16 + 5 unequal charges on the sphere S² with the Coulomb repulsion 1/r

21 classical particles lie on the unit sphere in ℝ³: 16 of kind A with charge q = 1 and 5 of kind B with charge q = 10. A pair at chord distance r has the energy qq′ times 1/r. Enclose the lowest total energy E₀.

Bounds are rounded outwards (lower ones down, upper ones up). Unless stated otherwise, gaps come from the printed bounds, and shares of the gap are rounded so that they add up.

With t = x·y = 1 − r²/2, two unit charges have f(t) = 1/(2 − 2t)^(1/2). The zonal polynomials of S² are P₁ = t, P₂ = (3t² − 1)/2, P₃ = (5t³ − 3t)/2, P₄ = (35t⁴ − 30t² + 3)/8, … By the addition theorem, Σ_ij z_i z_j P_k(t_ij) ≥ 0 for any weights z.

First take z = q. Then any h = Σ c_k P_k ≤ f with c₁, c₂, … ≥ 0 gives E₀ ≥ [4356c₀ − 516h(1)]/2, as Σq = 66 and Σq² = 516. That is the Delsarte–Yudin problem for M = 363/43 ≈ 8.442 equal particles. If their low multipoles vanished, a particle's partners would have Σ t^j = M⟨t^j⟩ − 1, with the uniform average ⟨t^j⟩, that is −1, 1.814, −1, 0.6884, … The best h of degree m touches f at the nodes t of their Gauss or Radau rule, with weights w, and proves 258 Σ w f. The table uses the unrounded t and w.
m | t (w) | f(t) | lower bound
1 | −0.134 (7.44) | 0.6639 | 1274
2 | −1 (1.72), 0.126 (5.72) | 0.5000, 0.7565 | 1338.5
3 | −0.709 (3.02), 0.259 (4.42) | 0.5409, 0.8212 | 1358.1

A single h touches f at the same t for all pairs, whatever their charges. Instead give pairs of the kinds a and b their own h_ab = c_ab + Σ G_k[a, b] P_k ≤ f. If the matrices G_k are positive semidefinite, each multipole term T_k = ½ Σ_ij q_i q_j G_k[a_i, a_j] P_k(t_ij) is nonnegative, and E is a constant plus Σ_pairs qq′(f − h_ab) + Σ T_k. A certificate of degree 4, checked in interval arithmetic, is
h_AA = 0.84569 + 0.6565 P₁ + 0.4703 P₂ + 0.3383 P₃ + 0.1788 P₄
h_AB = 0.82947 + 0.5215 P₁ + 0.2766 P₂ + 0.115 P₃ + 0.0251 P₄
h_BB = 0.78707 + 0.4143 P₁ + 0.1627 P₂ + 0.0391 P₃ + 0.0036 P₄
The G_k pass an exact positivity test, with determinants 2.6×10⁻⁵, 1.0×10⁻⁵, 2.5×10⁻⁶, 1.4×10⁻⁵. The constant is qq′c_ab for each pair, less ½q² Σ_k G_k[a, a] for each particle:
E₀ ≥ 120 × 0.84569 + 800 × 0.82947 + 1000 × 0.78707 − 8 × 1.6439 − 250 × 0.6197 = 1384.0526.

Semidefinite programs give the best certificates. The middle columns are the dual optimum's nearest shell with at least 0.05 partners, as t (partners), and are uncertified.
degree | A around A | A around B | B around B | lower bound | seconds
1 | 0.086 (15) | −0.057 (16) | −0.222 (4) | 1278 | 0.07
2 | 0.441 (13.24) | 0.239 (11.31) | −0.028 (3.34) | 1347.4 | 0.1
4 | 0.763 (7.34) | 0.426 (7.81) | 0.026 (3.05) | 1384.1 | 0.2
6 | 0.829 (3.63) | 0.5 (8.03) | 0.004 (2.6) | 1391.15 | 0.2
8 | 0.857 (2.21) | 0.545 (7.59) | −0.029 (2.21) | 1393.97 | 0.3
13 | 0.851 (2.19) | 0.557 (7.1) | 0.019 (1.64) | 1394.444 | 0.6
22 | 0.851 (2.19) | 0.557 (7.1) | 0.02 (1.64) | 1394.446 | 1.4

The best of 800 numerical descents (point group C4v) has its nearest pairs in these ranges (up to four in a row).
pairs | t (partners) | energy of all such pairs
A around A | 0.88 to 0.84 (2), 0.77 to 0.75 (0.75), 0.49 (1), 0.33 (1) | 104.7408
A around B | 0.58 to 0.54 (6.4), 0.29 (0.8), 0.08 to 0.06 (3.2), −0.45 (1.6) | 640.1275
B around B | 0.1 (1.6), −0.32 (1.6), −0.8 (0.8) | 650.2360
So 1394.446 ≤ E₀ ≤ 1395.105. Relative to the correlation energy (the 524.9 saved over random positions), the gap is 7.0% with a single h of degree 3, and with matrices 22% at degree 1, 9.1% at 2, 2.1% at 4, 0.75% at 6, 0.22% at 8, 0.13% at 13 and 0.13% at 22.

From unrounded values, the last gap comes from f − h on AA pairs (15%), T₅ (13%), f − h on AB pairs (12%), f − h on BB pairs (12%) and other terms, each no larger (48% in all). In the degree-22 certificate, the top eigenvectors of G₁, G₂, …, times the charges, weight a B 7.34, 5.09, 2.84, 0.87, −0.62, −1.44, −1.47, −0.74 times as much as an A, against the charge ratio 10.